Delsarte–Yudin bounds for 56 particles on the sphere S² with the exponential repulsion exp(−4r)

N = 56 classical particles lie on the unit sphere in ℝ³, and r is the chord between two. The energy E sums exp(−4r) over all 1540 pairs, and E₀ is its minimum.

Bounds are rounded outwards (lower ones down, upper ones up). Gaps come from the printed bounds.

Write exp(−4r) as f(t), with t = x·y = 1 − r²/2. The zonal polynomials of S² are P₁ = t, P₂ = (3t² − 1)/2, P₃ = (5t³ − 3t)/2, P₄ = (35t⁴ − 30t² + 3)/8, P₅ = (63t⁵ − 70t³ + 15t)/8, P₆ = (231t⁶ − 315t⁴ + 105t² − 5)/16, P₇ = (429t⁷ − 693t⁵ + 315t³ − 35t)/16, … By the addition theorem, each structure factor S_k = 1 + (1/28) Σ_pairs P_k(t) is a sum of squares. For h = Σ c_k P_k,
E = 1568 c₀ − 28 h(1) + Σ_pairs (f − h) + 28 Σ_(k≥1) c_k S_k,
so E₀ ≥ 1568 c₀ − 28 h(1) if h ≤ f and c₁, c₂, … ≥ 0.

Where should h touch f? The uniform moments are ⟨t^j⟩ = 0, 1/3, 0, 1/5, 0, 1/7, 0, 1/9, 0, … If S₁ to S_m vanished, a particle's 55 partners would have Σ t^j = 56⟨t^j⟩ − 1 = −1, 53/3, −1, 51/5, −1, 7, −1, 47/9, −1, … up to j = m. Rule m, the Gauss or Radau quadrature for these sums, puts w partners at each root t of a polynomial. As f's derivatives are nonnegative, its Hermite interpolant there is an h ≤ f. Each has c_k ≥ 0, and proves E₀ ≥ 28 Σ w f. The last column is the rule's own 1 + Σ w P_(m+1)(t), which no real configuration can make negative. The table skips some m, and its entries are calculated from the unrounded t and w.
m | polynomial | t (w) | f(t) | lower bound | S_(m+1)
1 | 55t + 1 | −0.018 (55) | 0.003319 | 5.1 | −26
2 | (t + 1)(81t − 25) | −1 (13.74), 0.309 (41.26) | 0.0003355, 0.009063 | 10.6 | −29
3 | 78t² + 3t − 25 | −0.586 (27.45), 0.547 (27.55) | 0.0008061, 0.02223 | 17.7 | −20
4 | (t + 1)(125t² − 44t − 25) | −1 (6.09), −0.305 (28.11), 0.657 (20.8) | 0.0003355, 0.001563, 0.03634 | 22.44 | −21
7 | 350t⁴ + 35t³ − 285t² − 15t + 27 | −0.865 (9.47), −0.358 (17.77), 0.305 (17.82), 0.818 (9.93) | 0.0004416, 0.001371, 0.008937, 0.08970 | 30.20 | −13
9 | 1953t⁵ + 315t⁴ − 2030t³ − 210t² + 405t + 15 | −0.910 (6.38), −0.556 (12.91), −0.037 (15.38), 0.486 (13.1), 0.855 (7.23) | 0.0004027, 0.0008625, 0.003153, 0.01729, 0.1162 | 31.612 | −9.6
11 | 330t⁶ + 99t⁵ − 405t⁴ − 90t³ + 120t² + 15t − 5 | −0.937 (4.47), −0.684 (9.43), −0.288 (12.32), 0.164 (12.53), 0.576 (10.19), 0.870 (6.06) | 0.0003808, 0.0006483, 0.001628, 0.005665, 0.02514, 0.1299 | 32.001 | −4.8
12 | (t + 1)(429t⁶ − 495t⁴ + 135t² − 5) | −1 (1), −0.872 (5.9), −0.592 (9.55), −0.209 (11.55), 0.209 (11.55), 0.592 (9.55), 0.872 (5.9) | 0.0003355, 0.0004354, 0.0007953, 0.001988, 0.006538, 0.02693, 0.1319 | 32.0366 | 0
The rule for m = 13 is the same. Rule 12 has S₁₄ = 15, S₁₅ = 0, S₁₆ = −3.8, S₁₇ = 0, S₁₈ = 0.24.

For an explicit h of degree 7, round the nodes to −0.9, −0.9, −0.4, −0.4, 0.3, 0.3, 0.8, 0.8 (doubled where h is tangent). Calculated unrounded and shown to 5 decimals, f's divided differences are
order 0: 0.00041, 0.00041, 0.00124, 0.00124, 0.0088, 0.0088, 0.07967, 0.07967
order 1: 0.00084, 0.00166, 0.00296, 0.0108, 0.02975, 0.14174, 0.5039
order 2: 0.00163, 0.00261, 0.0112, 0.02707, 0.22398, 0.72431
order 3: 0.00197, 0.00716, 0.02267, 0.16409, 1.00065
order 4: 0.00433, 0.01293, 0.11785, 0.69714
order 5: 0.00717, 0.06172, 0.48274
order 6: 0.03209, 0.24766
order 7: 0.12681
h = 0.00041 + 0.00084(t + 0.9) + 0.00163(t + 0.9)² + 0.00197(t + 0.9)²(t + 0.4) + 0.00433(t + 0.9)²(t + 0.4)² + 0.00717(t + 0.9)²(t + 0.4)²(t − 0.3) + 0.03209(t + 0.9)²(t + 0.4)²(t − 0.3)² + 0.12681(t + 0.9)²(t + 0.4)²(t − 0.3)²(t − 0.8)
= 0.0026 + 0.01078t + 0.03365t² + 0.01677t³ − 0.07938t⁴ − 0.01235t⁵ + 0.18426t⁶ + 0.12681t⁷
= 0.02426 + 0.05781 P₁ + 0.06481 P₂ + 0.05502 P₃ + 0.03929 P₄ + 0.02444 P₅ + 0.01276 P₆ + 0.00473 P₇.
Here f − h = (t + 0.9)²(t + 0.4)²(t − 0.3)²(t − 0.8)² f⁽⁸⁾(ξ)/40320 ≥ 0, h(1) = 0.28312 and E₀ ≥ 30.1.

Rule 12 violates S₁₆ ≥ 0. Linear programs go further, with h ≤ f proved in interval arithmetic.
degree | k > 12 held at S_k ≈ 0 | nearest shells t (w) with w ≥ 0.01, uncertified | lower bound | next S_k ≤ −0.002 (k ≤ 34) | seconds
16 | 16 | 0.222 (11.02), 0.594 (9.42), 0.872 (5.88) | 32.0402 | S₁₇ = −3.2 | 0.06
17 | 15, 16, 17 | 0.238 (10.04), 0.596 (9.29), 0.872 (5.86) | 32.0424 | S₁₈ = −4.8 | 0.05
18 | 15, 16, 17, 18 | 0.297 (6.21), 0.601 (8.97), 0.872 (5.83) | 32.0462 | S₁₉ = −4.6 | 0.07
19 | 15, 16, 17, 18, 19 | 0.382 (3.64), 0.608 (8.43), 0.873 (5.8) | 32.0498 | S₂₀ = −4.6 | 0.1
34 | 15, 16, 17, 18, 19, 20, 21, 22, 23, 26, 27, 30, 32, 34 | 0.524 (4.95), 0.636 (5.29), 0.873 (5.73) | 32.0562 | – | 0.2

The best of 1000 numerical descents has, numerically, the point group D2, 14 kinds of site and the Delaunay coordinations 5 (×12), 6 (×44), with t from −0.999 to 0.894. Its verified energy gives 32.0562 ≤ E₀ ≤ 32.1095. Random positions average 47.98, so the correlation energy (the amount that the upper bound saves) is 15.87. Relative to the correlation energy, the gap is 170% at degree 1, 136% at 2, 91% at 3, 61% at 4, 12% at 7, 3.1% at 9, 0.68% at 11, 0.46% at 12, 0.44% at 16, 0.42% at 17, 0.40% at 18, 0.38% at 19 and 0.34% at 34.

Of the remaining gap of 0.0533, Σ (f − h) supplies 44.1% (all shares are uncertified, and from unrounded values). Here the trial's pairs are assigned to the relaxed optimum's nearest shell in t, for the first 7 of 14:
r | partners, relaxed | partners, trial | share of gap
0.503 | 5.73 | 5.79 | 41.0%
0.853 | 5.29 | 4.86 | 2.5%
0.975 | 4.95 | 5.64 | 0.4%
1.246 | 8.81 | 8.14 | 0.2%
1.389 | 3.87 | 4.79 | under 0.1%
1.559 | 6.73 | 3.93 | under 0.1%
1.604 | 2.98 | 5.57 | under 0.1%
The S_k supply 55.9%, with 26.4% from those that the next table leaves out. Forbidding P_k at degree 34 adds the last column to the relative gap. A 0 means zero within the solvers' tolerance.
k | c_k | relaxed S_k | trial S_k | share of gap | loss
1 | 0.0673 | 0 | 0 | 0% | 194%
2 | 0.0788 | 0 | 5.4×10⁻⁵ | 0.2% | 158%
10 | 0.00336 | 0 | 0.042 | 7.4% | 2.3%
11 | 0.00135 | 0 | 0.044 | 3.1% | 0.97%
12 | 0.000352 | 0 | 0.22 | 4.1% | 0.14%
13 | 0 | 3.0 | 5.0 | 0% | 0
14 | 0 | 8.8 | 4.5 | 0% | 0
15 | 0.000134 | 0 | 0.96 | 6.8% | 0.032%
16 | 0.000264 | 0 | 0.56 | 7.9% | 0.060%

No slack term can exceed the gap, so a ground state has every r ≥ 0.25 (by interval bounds on the last f − h; the trial's least is 0.461) and S₁ ≤ 0.0533/(28c₁) ≤ 0.029, or |Σx| ≤ 1.3.